A four-state model of the spin population of Al in triplet AlN, bounded by hand

AlN has a bond of 1.79 Å, with z pointing from Al to N. Take the Coulomb Hamiltonian Ĥ of 8 electrons (12 more are frozen) in 8 orbitals: 5σ² 2π³ 6σ² 7σ¹ of Hartree–Fock (ROHF) in cc-pVTZ, and the 3 virtual combinations closest to the STO-3G space. A is the spin population of Al, n↑ − n↓ on that atom for the largest S_z. Atomic orbitals are the valence STO-3G functions, projected on the active orbitals and Löwdin-orthogonalized.

Keep only the ROHF determinant Φ and the normalized parts 6σ² → 3π² of ĤΦ, 2π → 3π of AΦ and 2π 6σ → 7σ 3π of ĤΦ. In that order, rounding defines a finite model. With rows separated by semicolons, the energy above Φ's, in 0.01 Eh, is
H = [0, 10, 1, 5; 10, 80, 0, 0; 1, 0, 44, 4; 5, 0, 4, 44],
and A = 0.1891 + 0.01B, with
B = [0, 0, 37, 0; 0, 0, 0, 0; 37, 0, 58, −6; 0, 0, −6, 101].
Enclose ⟨B⟩ in the lowest eigenvector ψ of H, whose eigenvalue is E₀. Bounds are rounded outwards.

The bounds on s² and 2sΔ, and the second proof's energy U, are rounded up before they are used. Widths and the percentage come from the printed numbers.

Without its first row and column, H has Gershgorin discs that start at 80, 44 − 4 = 40 and 44 − 4 = 40. By interlacing, its second eigenvalue is at least β = 40. The discs of B give −37 ≤ B ≤ 107. A trial vector with mean energy U and variance σ² is within an angle of ψ whose sine s obeys s² ≤ σ²/(σ² + (β − U)²). If B has mean b and variance Δ² in it, splitting ψ along and across it gives b − 2sΔ − s²(b + 37) ≤ ⟨B⟩ ≤ b + 2sΔ + s²(107 − b).

Φ itself has U = b = 0, σ² = 10² + 1² + 5² = 126 and Δ² = 37² = 1369. So s² ≤ 126/(126 + 40²) ≈ 0.0731, 2sΔ ≤ 20.1, and ⟨B⟩ lies in [−23, 28].

First-order perturbation theory gives (1, −10/80, −1/44, −5/44), and 20 times that rounds to v = (20, −2, 0, −2). Then v·v = 408, Hv = (−30, 40, 12, 12) and Bv = (0, 0, 752, −202), so U = −704/408 ≈ −1.72549, σ² = 2788/408 − U² ≈ 3.8560, b = 404/408 ≈ 0.990 and Δ² = 606308/408 − b² ≈ 1485. So s² ≤ 3.8560/(3.8560 + 41.725²) ≈ 0.00221, 2sΔ ≤ 3.63, and ⟨B⟩ lies in [−2.8, 4.9].

Correcting each entry but the first by its residual over H_ii − U gives (20, −2 − 36.5/81.7, −12/45.7, −2 − 8.5/45.7), and 5 times that rounds to v = (100, −12, −1, −11). Then v·v = 10266, Hv = (−176, 40, 12, 12) and Bv = (−37, 0, 3708, −1105), so U = −18224/10266 ≈ −1.7751802, σ² = 32864/10266 − U² ≈ 0.049982, b = 4747/10266 ≈ 0.462 and Δ² = 14971658/10266 − b² ≈ 1458. So s² ≤ 0.049982/(0.049982 + 41.775²) ≈ 2.87×10⁻⁵, 2sΔ ≤ 0.410, and ⟨B⟩ lies in [0.05, 0.88].

A second proof needs no gap. If H + λB − L is positive, its mean in ψ gives λ⟨B⟩ ≥ L − E₀ ≥ L − U, with U = −1.77518 from the last v. Each L is just under the lowest eigenvalue of H + λB, found numerically, at the best of 12 round λ of each sign. For λ = 0.005 and L = −1.77555 that matrix is [1.77555, 10, 1.185, 5; 10, 81.77555, 0, 0; 1.185, 0, 46.06555, 3.97; 5, 0, 3.97, 46.28055]. Eliminating from the last row up, exactly but shown rounded, leaves [1.235366, 10, 0.756094; 10, 81.77555, 0; 0.756094, 0, 45.724999], then [1.222864, 10; 10, 81.77555], and finally 1.222864 − 10²/81.77555 ≈ 4×10⁻⁶. All pivots are positive, so ⟨B⟩ ≥ (−1.77555 + 1.77518)/0.005 = −0.074.

For λ = −0.005 and L = −1.77807 that matrix is [1.77807, 10, 0.815, 5; 10, 81.77807, 0, 0; 0.815, 0, 45.48807, 4.03; 5, 0, 4.03, 45.27307]. Eliminating from the last row up, exactly but shown rounded, leaves [1.225865, 10, 0.369923; 10, 81.77807, 0; 0.369923, 0, 45.129338], then [1.222833, 10; 10, 81.77807], and finally 1.222833 − 10²/81.77807 ≈ 1×10⁻⁵. All pivots are positive, so ⟨B⟩ ≤ (−1.77807 + 1.77518)/(−0.005) = 0.578.

The second proof's interval is 1.3 times narrower than the first proof's best. Together they put ⟨B⟩ in [0.05, 0.578], and this model's ⟨A⟩ in [0.1896, 0.19488]. Diagonalization (uncertified) gives E₀ = −1.77597, a second eigenvalue of 40.2 against β = 40, and ⟨B⟩ = 0.250, of whose size the width is 211%. With all ³B₂ states of these orbitals, ⟨A⟩ would be 0.288; the bounds cover neither the truncation nor the rounding.